Density-matrix bounds for metaboric acid (HOBO) as O1–B–O2 bends, (8e, 8o)

The model geometry is planar Cs, with these bond lengths in Å: B–O1 1.32; B–O2 1.21; O1–H 0.96. Angles: O1–B–O2 180°, H–O1–B 117°. From there the angle O1–B–O2 is set to θ = 90°, 105°, 120°, 135°, 150°, 165° and 180°, the two arms turning rigidly in the molecular plane, so that the dihedral H–O1–B–O2 is 0°. At each point H is the Coulomb Hamiltonian of 8 electrons in the 8 natural orbitals of a ¹A′ CASSCF/cc-pVDZ solution, with 7 inner orbitals (6 a′, 1 a″) kept full. This finite model is defined by its integrals in double precision, and its lower bounds say nothing about the continuum.

Orbitals at 165° (Cs labels; main atomic weights):
1 (a′): σ(B–O1); O1 2p 63%, B 2s 15%
2 (a′): σ(B–O2); O2 2p 71%, B 2p 14%
3 (a″): π(B–O2); O2 2p 79%, B 2p 19%
4 (a′): in-plane π(B–O2); O2 2p 76%, B 2p 21%
5 (a′): in-plane π*(B–O2); B 2p 57%, O2 2p 20%, non-valence 16%
6 (a″): π*(B–O); B 2p 57%, O2 2p 17%, non-valence 21%
7 (a′): σ*(B–O); B 2s 51%, O2 2p 11%, non-valence 17%
8 (a′): σ*(B–O1); B 2p 37%, O1 2s 10%, O1 2p 10%, non-valence 31%

E(θ) is H's lowest singlet eigenvalue, in millihartree (mEh) from −175.085 hartree. The correlation energy will mean its depth below the restricted Hartree–Fock solution of H that is reached from Φ, the closed-shell determinant of these orbitals with most weight in that state. How do the lower bounds hold up along this path, and do MP2 or coupled cluster fall below them?

Energy bounds are rounded outwards (lower ones down, upper ones up), and MP2, CCSD and CCSD(T) energies towards E. The bounds' gaps, and the percentages that follow, come from the printed numbers.

⟨H⟩ is linear in the one- and two-electron density matrices (the moments), so its minimum under conditions that every state obeys is a lower bound, here certified in interval arithmetic. The minimizing moments are called the optimum. With annihilators a, occupations n = a†a and their total N, ⟨B†B⟩ ≥ 0 for any linear combination B of monomials aa (D), a†a† (Q) or a†a (G). For aaa (T1) or a†aa (T2), the three-electron terms cancel in ⟨B†B + BB†⟩ ≥ 0. The moments are spin-invariant, and obey the sum rules ⟨X(N − 8)⟩ = ⟨XS_z⟩ = 0 for X = 1 or a†a.

Full CI gives the trial state Ψ (¹A′), which is numerically exact, so the gaps below are the lower bounds' own slack.
θ | natural occupations | weight of Φ | correlation energy | E ≤
90° | 1.99 1.98 1.97 1.72 0.28 0.03 0.02 0.01 | 0.83 | 168 | 86.725
105° | 1.99 1.98 1.96 1.88 0.12 0.04 0.02 0.01 | 0.91 | 147 | 4.909
120° | 1.99 1.98 1.96 1.93 0.07 0.04 0.02 0.01 | 0.93 | 137 | −52.434
135° | 1.99 1.98 1.96 1.95 0.05 0.04 0.02 0.01 | 0.94 | 132 | −90.734
150° | 1.99 1.98 1.96 1.96 0.04 0.04 0.02 0.01 | 0.95 | 130 | −115.383
165° | 1.99 1.98 1.96 1.96 0.04 0.04 0.02 0.01 | 0.95 | 129 | −129.503
180° | 1.99 1.98 1.96 1.96 0.04 0.04 0.02 0.01 | 0.95 | 129 | −134.749

Lower bounds, with each gap as a share of the correlation energy:
θ | DQ | DQG | DQG+T1 | DQG+T1+T2
90° | −559 (384%) | 71.41 (9.1%) | 79.96 (4.0%) | 86.130 (0.35%)
105° | −611 (419%) | −6.51 (7.8%) | −0.28 (3.5%) | 4.316 (0.40%)
120° | −648 (435%) | −60.92 (6.2%) | −56.42 (2.9%) | −52.989 (0.41%)
135° | −681 (447%) | −97.62 (5.2%) | −94.15 (2.6%) | −91.253 (0.39%)
150° | −705 (454%) | −121.38 (4.6%) | −118.52 (2.4%) | −115.875 (0.38%)
165° | −720 (458%) | −135.06 (4.3%) | −132.52 (2.3%) | −129.979 (0.37%)
180° | −727 (459%) | −140.19 (4.2%) | −137.73 (2.3%) | −135.219 (0.36%)
mean seconds | 0.1 | 0.2 | 0.6 | 4.7

Next is the DQG optimum, uncertified. An eigenvalue is the least value of a condition's mean square over B with coefficients of norm 1 (– if above −10⁻⁵).
θ | DQG gap | largest difference from Ψ's occupations | T1 eigenvalue | T2 eigenvalue | gap closed by T1
90° | 15.315 | 0.031 | −0.0075 | −0.013 | 56%
105° | 11.419 | 0.022 | −0.0052 | −0.0092 | 55%
120° | 8.486 | 0.013 | −0.0044 | −0.0067 | 53%
135° | 6.886 | 0.0081 | −0.0039 | −0.0056 | 50%
150° | 5.997 | 0.0055 | −0.0036 | −0.0050 | 48%
165° | 5.557 | 0.0039 | −0.0036 | −0.0048 | 46%
180° | 5.441 | 0.0036 | −0.0035 | −0.0048 | 45%

At 90°, where the DQG gap is largest in mEh, Ψ has the leading weights |22220000⟩ 0.833, |22202000⟩ 0.125, |22111100⟩ 0.0071 (digits are occupations of that point's natural orbitals, in order). The DQG optimum violates T1, for example on orbitals 3 [π(B–O2)] and 6 [π*(B–O)]. For B = a₆↑a₃↓a₃↑ (braces are anticommutators), {B†, B} = n₃↑n₃↓n₆↑ + (1−n₃↑)(1−n₃↓)(1−n₆↑) = 1 − n₃↑ − n₃↓ − n₆↑ + n₃↑n₃↓ + n₃↑n₆↑ + n₃↓n₆↑ has the mean 0.001 in Ψ, but −0.002 in that optimum. Alone, this inequality gives E ≥ 71.56, closing 1.0% of the gap.

That optimum also violates T2, for example on orbitals 3 [π(B–O2)], 4, 5 [mixed], 6 [π*(B–O)] and 8 [σ*(B–O1)]. Take B₁ = a†₆↓a₈↑a₅↑ and B₂ = a†₃↓a₅↑a₄↑.
rounded mean of | Ψ | DQG
{B₁†, B₁} = n₅↑(1−n₆↓)n₈↑ + (1−n₅↑)n₆↓(1−n₈↑) = n₆↓ − n₅↑n₆↓ + n₅↑n₈↑ − n₆↓n₈↑ | 0.0092 | 0.0063
{B₂†, B₂} = (1−n₃↓)n₄↑n₅↑ + n₃↓(1−n₄↑)(1−n₅↑) | 0.0032 | −0.0003
{B₁†, B₂} = −[n₅↑ + (1−n₅↑)]a†₃↓a†₈↑a₆↓a₄↑ = −a†₃↓a†₈↑a₆↓a₄↑ | 0.0024 | 0.0038
The last column's −0.0003 for B₂ is already impossible, and the cross term makes it worse. For B = B₁ − 2B₂, ⟨B†B + BB†⟩ = 0.0063 − 4×0.0003 − 4×0.0038 = −0.0101, against 0.0124 in Ψ. Alone, this 2×2 block gives E ≥ 71.50, closing 0.6% of the gap.

At 165°, Ψ has the leading weights |22220000⟩ 0.948, |22111100⟩ 0.012, |22202000⟩ 0.0091. The DQG optimum violates T1, for example on orbitals 1 [σ(B–O1)], 6 [π*(B–O)], 7 [σ*(B–O)] and 8 [σ*(B–O1)]. Take B₁ = a₇↑a₆↓a₁↑ and B₂ = a₈↑a₆↓a₁↑.
rounded mean of | Ψ | DQG
{B₁†, B₁} = n₁↑n₆↓n₇↑ + (1−n₁↑)(1−n₆↓)(1−n₇↑) = 1 − n₁↑ − n₆↓ − n₇↑ + n₁↑n₆↓ + n₁↑n₇↑ + n₆↓n₇↑ | 0.0067 | 0.0055
{B₂†, B₂} = n₁↑n₆↓n₈↑ + (1−n₁↑)(1−n₆↓)(1−n₈↑) | 0.0020 | 0.0000
{B₁†, B₂} = [n₁↑n₆↓ − (1−n₁↑)(1−n₆↓)]a†₇↑a₈↑ = −(1 − n₁↑ − n₆↓)a†₇↑a₈↑ | 0.0031 | 0.0026
In the last column B₂ has a mean square of about zero, which by Cauchy–Schwarz leaves no room for such a cross term. For B = B₁ − 2B₂, ⟨B†B + BB†⟩ = 0.0055 + 4×0.0000 − 4×0.0026 = −0.0049, against 0.0023 in Ψ. Alone, this 2×2 block gives E ≥ −135.00, closing 1.1% of the gap.

That optimum also violates T2, for example on orbitals 1 [σ(B–O1)], 3 [π(B–O2)], 7 [σ*(B–O)] and 8 [σ*(B–O1)]. Take B₁ = a†₃↓a₇↑a₁↑ and B₂ = a†₃↓a₈↑a₁↑.
rounded mean of | Ψ | DQG
{B₁†, B₁} = n₁↑(1−n₃↓)n₇↑ + (1−n₁↑)n₃↓(1−n₇↑) = n₃↓ − n₁↑n₃↓ + n₁↑n₇↑ − n₃↓n₇↑ | 0.0065 | 0.0053
{B₂†, B₂} = n₁↑(1−n₃↓)n₈↑ + (1−n₁↑)n₃↓(1−n₈↑) | 0.0020 | 0.0002
{B₁†, B₂} = [n₁↑(1−n₃↓) − (1−n₁↑)n₃↓]a†₇↑a₈↑ = (n₁↑ − n₃↓)a†₇↑a₈↑ | 0.0031 | 0.0027
In the last column the cross term's size exceeds the Cauchy–Schwarz limit √(0.0053×0.0002) = 0.0010. For B = B₁ − 2B₂, ⟨B†B + BB†⟩ = 0.0053 + 4×0.0002 − 4×0.0027 = −0.0047, against 0.0021 in Ψ. Alone, this 2×2 block gives E ≥ −135.00, closing 1.1% of the gap.

At 180°, Ψ has the leading weights |22220000⟩ 0.948, |22111100⟩ 0.011, |22202000⟩ 0.0080. The DQG optimum violates T1, for example on orbitals 1 [σ(B–O1)], 2 [σ(B–O2)], 7 [σ*(B–O)] and 8 [σ*(B–O1)]. Take B₁ = a₈↑a₇↑a₂↑ and B₂ = a₈↑a₇↑a₁↑.
rounded mean of | Ψ | DQG
{B₁†, B₁} = n₂↑n₇↑n₈↑ + (1−n₂↑)(1−n₇↑)(1−n₈↑) = 1 − n₂↑ − n₇↑ − n₈↑ + n₂↑n₇↑ + n₂↑n₈↑ + n₇↑n₈↑ | 0.0010 | 0.0000
{B₂†, B₂} = n₁↑n₇↑n₈↑ + (1−n₁↑)(1−n₇↑)(1−n₈↑) | 0.0003 | −0.0003
{B₁†, B₂} = [n₇↑n₈↑ − (1−n₇↑)(1−n₈↑)]a†₂↑a₁↑ = −(1 − n₇↑ − n₈↑)a†₂↑a₁↑ | 0.0003 | 0.0010
The last column's −0.0003 for B₂ is already impossible, and the cross term makes it worse. For B = B₁ − B₂, ⟨B†B + BB†⟩ = 0.0000 − 0.0003 − 2×0.0010 = −0.0023, against 0.0007 in Ψ. Alone, this 2×2 block, the better of two tried, gives E ≥ −139.99, closing 3.7% of the gap.

MP2, CCSD (iterated from the CISD amplitudes) and CCSD(T) are floating-point values for the same H, on the restricted Hartree–Fock solution that Φ relaxes to.
θ | HOMO–LUMO gap (hartree) | MP2 | CCSD | CCSD(T)
90° | 0.44 | 109.8 | 91.0 | 88.23
105° | 0.59 | 15.3 | 7.7 | 6.06
120° | 0.74 | −45.7 | −50.47 | −51.45
135° | 0.86 | −84.8 | −89.18 | −89.84
150° | 0.96 | −109.5 | −114.02 | −114.54
165° | 1.04 | −123.5 | −128.23 | −128.69
180° | 1.06 | −128.6 | −133.50 | −133.95
All the values shown lie above the upper bounds, and so above E.

One point's lower bound and another's upper bound enclose E(90°) − E(180°), which the trial energies put at 221.474.
conditions | at least | at most | width over that
DQG | 71.41 − (−134.749) = 206.159 | 86.725 − (−140.19) = 226.915 | 9.4%
DQG+T1 | 79.96 − (−134.749) = 214.709 | 86.725 − (−137.73) = 224.455 | 4.4%
DQG+T1+T2 | 86.130 − (−134.749) = 220.879 | 86.725 − (−135.219) = 221.944 | 0.48%
DQG+T1 proves that 180° is the lowest of these points in this orbital space, whereas DQG cannot rule out 165°.